Glauber dynamics of a lattice gas on the Shastry–Sutherland lattice

Every site of the Shastry–Sutherland lattice (each site has 4 axial bonds and 1 diagonal bond) has a particle (●) or none (○). A configuration's weight has a factor 2 per axial bond with both ends occupied, 3/2 per diagonal bond with both ends occupied and 1/8 per particle. At rate 1 each site is redrawn given the rest. Bound the generator's least nonzero decay rate Δ, for all large periodic systems whose sides are multiples of 6 cells.

All bounds and ranges are rounded outwards (lower limits down, upper ones up). The percentage width comes from the printed bounds.

Dobrushin's bound. A one-site difference between two coupled copies heals at rate 1. It spreads to a neighbour no faster than its influence, the total variation by which it changes that neighbour's law. So Δ ≥ 1 − Σ influence. Throughout, outside neighbours are treated as independent, even if shared or adjacent, which only adds cases. A site's law, as one neighbour (the partner) changes, with one row for each value of its odds:
other neighbours | odds ●:○ without the partner | P(●) if the partner is ●, ○ | influence
axial bond:
axial ●●●, diagonal ● | 3:2 | 3/4, 3/5 | 3/20
axial ●●●, diagonal ○ | 1:1 | 2/3, 1/2 | 1/6
axial ●●○, diagonal ● | 3:4 | 3/5, 3/7 | 6/35
axial ●●○, diagonal ○ | 1:2 | 1/2, 1/3 | 1/6
axial ●○○, diagonal ● | 3:8 | 3/7, 3/11 | 12/77
axial ●○○, diagonal ○ | 1:4 | 1/3, 1/5 | 2/15
axial ○○○, diagonal ● | 3:16 | 3/11, 3/19 | 24/209
axial ○○○, diagonal ○ | 1:8 | 1/5, 1/9 | 4/45
diagonal bond:
axial ●●●● | 2:1 | 3/4, 2/3 | 1/12
axial ●●●○ | 1:1 | 3/5, 1/2 | 1/10
axial ●●○○ | 1:2 | 3/7, 1/3 | 2/21
axial ●○○○ | 1:4 | 3/11, 1/5 | 4/55
axial ○○○○ | 1:8 | 3/19, 1/9 | 8/171
Here 1 − (4·6/35 + 1·0.1) gives Δ ≥ 3/14.

Pairs. Minus the generator is a sum H of projectors hₓ = 1 − (conditional average over site x), which commute unless adjacent, so H² ≥ H + Σ{h,h′} over bonds. Also {h,h′} ≥ −c(h + h′), with c the two sites' maximal correlation given the rest. The largest distinct values:
bond | their odds without each other | joint weights | c²
axial | 3:4, 3:4 | [[9,6], [6,8]] | 36²/(15·14·15·14) = 36/1225
diagonal | 1:1, 1:1 | [[3,2], [2,2]] | 2²/(5·4·5·4) = 1/100
So the largest c on each bond equals the largest influence, and this gains nothing on Dobrushin.

The coefficient of h may depend on the other sites, which h leaves alone. An exact check shows {h,h′} + ah + a′h′ ≥ 0 with these a, listed by the site's odds without its partner, for partner ●, ○:
axial bond: 3:2 → 0.16, 0.24; 3:4 → 0.14, 0.23; 3:8 → 0.1, 0.21; 3:16 → 0.05, 0.17; 1:1 → 0.14, 0.24; 1:2 → 0.1, 0.23; 1:4 → 0.06, 0.2; 1:8 → 0.03, 0.16
diagonal bond: 2:1 → 0.06, 0.15; 1:1 → 0.07, 0.15; 1:2 → 0.06, 0.13; 1:4 → 0.04, 0.09; 1:8 → 0.03, 0.06
Over its bonds, a site's a add up, for example, to 0.24 + 3·0.14 + 0.07 = 0.73 amid axial ●●●○, diagonal ●; 2·0.23 + 2·0.1 + 0.06 = 0.72 amid axial ●●○○, diagonal ●; 4·0.14 + 0.15 = 0.71 amid axial ●●●●, diagonal ○; 0.24 + 3·0.1 + 0.15 = 0.69 amid axial ●●●○, diagonal ○; 2·0.23 + 2·0.06 + 0.13 = 0.71 amid axial ●●○○, diagonal ○; 3·0.21 + 0.05 + 0.04 = 0.72 amid axial ●○○○, diagonal ●; 3·0.2 + 0.03 + 0.09 = 0.72 amid axial ●○○○, diagonal ○. The largest possible sum is 0.73, so Δ ≥ 0.27.

Clusters. A semidefinite program shares the products in H² among the bonds and the connected sets of k sites, so that each set's Σb{h,h′} + Σah is ≥ 0 for every boundary. Then Δ ≥ 1 − Σa, summed over the sets that contain a site.
k | shapes | boundary cases | Δ ≥ (each a constant) | Δ ≥ (each a depends on the neighbours) | unknowns in the latter | seconds
2 | 2 | 51 | 0.214 | 0.312 | 26 | 0.08
3 | 3 | 487 | 0.231 | 0.335 | 143 | 1
Without the positive products of non-neighbours, k = 3 gives 0.327.

Upper bound. Δ ≤ ⟨H²⟩/⟨H⟩ for any test function. Take Σεₓuₓ, with u = 1, 0 on ●, ○ and ε of one sign. With dₓ = hₓuₓ, the ratio is 1 + 2Σ_bonds Re(ε*ε′)⟨dd′⟩/Σ_sites |ε|²⟨d²⟩. Each average lies between its extremes over all boundary conditions of a surrounding patch:
patch | ⟨d²⟩ | ⟨dd′⟩ axial | ⟨dd′⟩ diagonal | Δ ≤
9 sites (0.03 s) | 0.142 to 0.208 | −0.0324 to −0.016 | −0.0193 to −0.0089 | 0.650
14 sites (0.05 s) | 0.147 to 0.195 | −0.0288 to −0.0171 | −0.0167 to −0.0098 | 0.599
20 sites (2 s) | 0.152 to 0.179 | −0.0251 to −0.0181 | −0.0143 to −0.0104 | 0.538
Per cell, the last is 1 + (−16·0.0181 − 4·0.0104)/(4·0.179). So 0.335 ≤ Δ ≤ 0.538, a width of 38% of the upper bound.